A lower bound on the ²P energy of Sr³⁵⁺, starting from three moments of the distance between electrons

In Sr³⁵⁺, N = 3 electrons move around a fixed nucleus of charge Z = 38. In atomic units their nonrelativistic Hamiltonian is H = Σ h_i + Σ 1/r_ij, with h = −½∇² − Z/r and the second sum over the 3 pairs. We bound E, the lowest energy with total spin S = 1/2, orbital angular momentum L = 1 and even parity, in the continuum and not just in a basis set. H conserves those and the z components of S and L, so we fix them all. States and levels of H always mean those of this sector. Working is shown rounded, but the final bounds have been verified in interval arithmetic from the exact integrals. Bounds on E are rounded outwards, and the windows between them come from the printed numbers. Some other working uses unrounded values, so its last digits may not match, and a number printed as zero may only be small.

Shells and pairs
The levels of h are −Z²/2n², which is −722 for the K shell (1s) and −180.5 for the L shell (2s and 2p). Call everything orthogonal to them external, or X. There h ≥ −Z²/18 = −80.22. With two K electrons, the remaining one would need l = 1, which has odd parity. The lowest occupation of the shells is KL², with a one-electron energy of −(3/4)Z² = −1083. Its only ²P term comes from the configuration 1s 2p².

The mean of any function of r₁₂ in a pair state is a combination of the direct and exchange radial integrals F^k and G^k of its k-th Legendre component. For Z = 1 these are:
integral | r₁₂ | 1/r₁₂ | 1/r₁₂²
F⁰(1s,2s) | 1007/162 | 17/81 | 0.09007
G⁰(1s,2s) | −896/19683 | 16/729 | 512/10935
F⁰(1s,2p) | 2549/486 | 59/243 | 0.08833
G¹(1s,2p) | −896/2187 | 112/2187 | 256/3645
F⁰(2p,2p) | 1815/256 | 93/512 | 11/210
F²(2p,2p) | −165/256 | 45/512 | 2/21

They scale as 1/Z, Z and Z². Here are the pair states at Z = 38, with the mean number of pairs that the ²P term has in each.
pair | number | integrals | ⟨r₁₂⟩ | ⟨1/r₁₂⟩ | ⟨1/r₁₂²⟩
1s2s ¹S | 0 | F⁰ + G⁰ | 0.1624 | 8.809 | 197.7
1s2s ³S | 0 | F⁰ − G⁰ | 0.1648 | 7.141 | 62.45
1s2p ¹P° | 3/2 | F⁰ + (1/3)G¹ | 0.1344 | 9.875 | 161.4
1s2p ³P° | 1/2 | F⁰ − (1/3)G¹ | 0.1416 | 8.578 | 93.74
2p² ³P | 1 | F⁰ − (1/5)F² | 0.1900 | 6.234 | 48.13

The upper bound
Summed over the pairs, the repulsion is (3/2)·9.875 + (1/2)·8.578 + 6.234 = 25.34, so the hydrogenic state has the energy −1057.66. With Z − q in place of Z in its orbitals, it has −(3/4)(Z² − q²) + 0.6667(Z − q). That is least at q = 0.444, and gives E ≤ −1057.81. Hydrogenic orbitals with the separate charges 38 for 1s and 36.7 for 2p give E ≤ −1058.10.

A first lower bound
Bazley's inequality says that 1/r₁₂ ≥ Π(Π r₁₂ Π)⁻¹Π for any projector Π on pair states. For each pair we may choose Π according to where the other electrons are, since that commutes with everything that acts on the pair. Take Π to project on the KL or LL pair states, whichever makes the number of K electrons 1, and Π = 0 if neither does. The resulting Hamiltonian conserves the occupation of the shells. With one K electron, each pair within the K and L shells keeps a repulsion of 1/⟨r₁₂⟩. All other pairs keep nothing.

In KL² the repulsion kept is (3/2)·7.439 + (1/2)·7.061 + 5.264 = 19.95, which gives an energy of −1063.05. Each other occupation that occurs in the sector has a floor under its energy.
occupation | one-electron energy ≥ | lowest term | repulsion kept | floor
KLX | −982.72 | 1s 2s ³S | 6.07 | −976.65
KX² | −882.44 | – | 0 | −882.44
L³ | −541.50 | – | 0 | −541.50
L²X | −441.22 | – | 0 | −441.22
LX² | −340.94 | – | 0 | −340.94
The only remaining occupation that symmetry doesn't rule out is X³, with a floor of −240.67.
Every floor is higher, so E ≥ −1063.05.

Spending the spare energy
The other occupations have energy to spare, and we can trade it for more repulsion in the lowest one. Write V = 1/r₁₂, W = Π(Π r₁₂ Π)⁻¹Π and Q = 1 − Π. Bazley's inequality loses Δ = ΠVΠ − W. For any operator Y, expanding (1 − r₁₂Y)†V(1 − r₁₂Y) ≥ 0 gives V ≥ Y + Y† − Y†r₁₂Y. With Y = (1 − τ)W + τVΠ, that is V ≥ ΠVΠ − (1 − τ)²Δ + τ(QVΠ + ΠVQ). The last term takes the pair out of Π, and we remove it by completing a square with any κ > 0:
V ≥ ΠVΠ − (1 − τ)²Δ − τ²σ²/κ − κQ, where σ² = ΠV²Π − (ΠVΠ)².
The best τ is Δκ/(Δκ + σ²), which recovers τΔ. In return, a pair that is outside Π now attracts with strength κ. We use this only where the other electrons' shells are those of KL² less a pair in Π, with its own κ and τ for KL and LL pairs, and keep Bazley's inequality elsewhere.

For example, 1s2p ¹P° has Δ = 9.875 − 1/0.1344 = 2.44 and σ² = 161.4 − 9.875² = 63.8. For small κ a class of pairs recovers about κΔ²/σ². Q can be divided as well. Let a pair with both electrons external pay κ′ in place of κ. If σ′² is the share of σ² that comes from such states, then σ²/κ becomes (σ² − σ′²)/κ + σ′²/κ′. Finding σ′² takes further exact integrals, beyond the three moments. Summed over the pairs:
pairs | Δ | σ² | σ′² | Δ²/σ²
KL | 4.41 | 106 | 44.1 | 0.18
LL | 0.970 | 9.27 | 5.21 | 0.10

Each other occupation pays for every pair whose removal leaves the same shells as removing a pair from KL². Its spare energy, the height of its floor above −1063.05, has to cover both that payment and the gain in the bound.
occupation | spare energy | payment
KLX | 86.39 | κ_KL + κ_LL
KX² | 180.6 | κ′_LL
L³ | 521.5 | 3κ_KL
L²X | 621.8 | 2κ_KL
LX² | 722.1 | κ′_KL

The occupation with the least to spare for each payment is KLX. A unit of its spare energy buys at first 0.18 from KL pairs or 0.10 from LL pairs, if κ′ = κ. We optimize the prices in several forms, to two digits, and note which occupation has the least left over.
form | κ_KL | κ_LL | κ′_KL | κ′_LL | least left over | gain
all equal | 41 | 41 | 41 | 41 | KLX | 3.57
only KL pairs | 82 | 0 | 82 | 0 | KLX | 3.41
only LL pairs | 0 | 85 | 0 | 85 | KLX | 0.87
κ′ = κ in each class | 65 | 17 | 65 | 17 | KLX | 3.84
all free | 66 | 16 | 710 | 170 | KLX | 4.35

The proof
KL pairs: σ²/κ is 61.8/66 + 44.1/710 = 0.998, so take τ = 0.82 ≈ 4.41/(4.41 + 0.998). The loss is 0.18²·4.41 + 0.82²·0.998 = 0.814.
LL pairs: σ²/κ is 4.06/16 + 5.21/170 = 0.284, so take τ = 0.77 ≈ 0.970/(0.970 + 0.284). The loss is 0.23²·0.970 + 0.77²·0.284 = 0.220.
So KL² keeps a repulsion of 25.34 − 1.04 = 24.30, for an energy of −1058.70. After paying, the lowest other floors are −976.65 − 66 − 16 = −1058.65 for KLX, −882.44 − 170 = −1052.44 for KX² and −340.94 − 710 = −1050.94 for LX².

Result
−1058.70 ≤ E ≤ −1058.10. The window of 0.60 is 2.4% of the hydrogenic state's repulsion, where Bazley's inequality alone left 4.95. For comparison, we try the hydrogenic states of two other terms, each at its best q. Both come out below our window, and the higher is 1s 2p² ⁴P. It has a repulsion of 0.6155Z, so with q = 0.410 its energy is at most −1059.73. That proves that the lowest ²P state lies at least 1.03 above the lowest ⁴P state.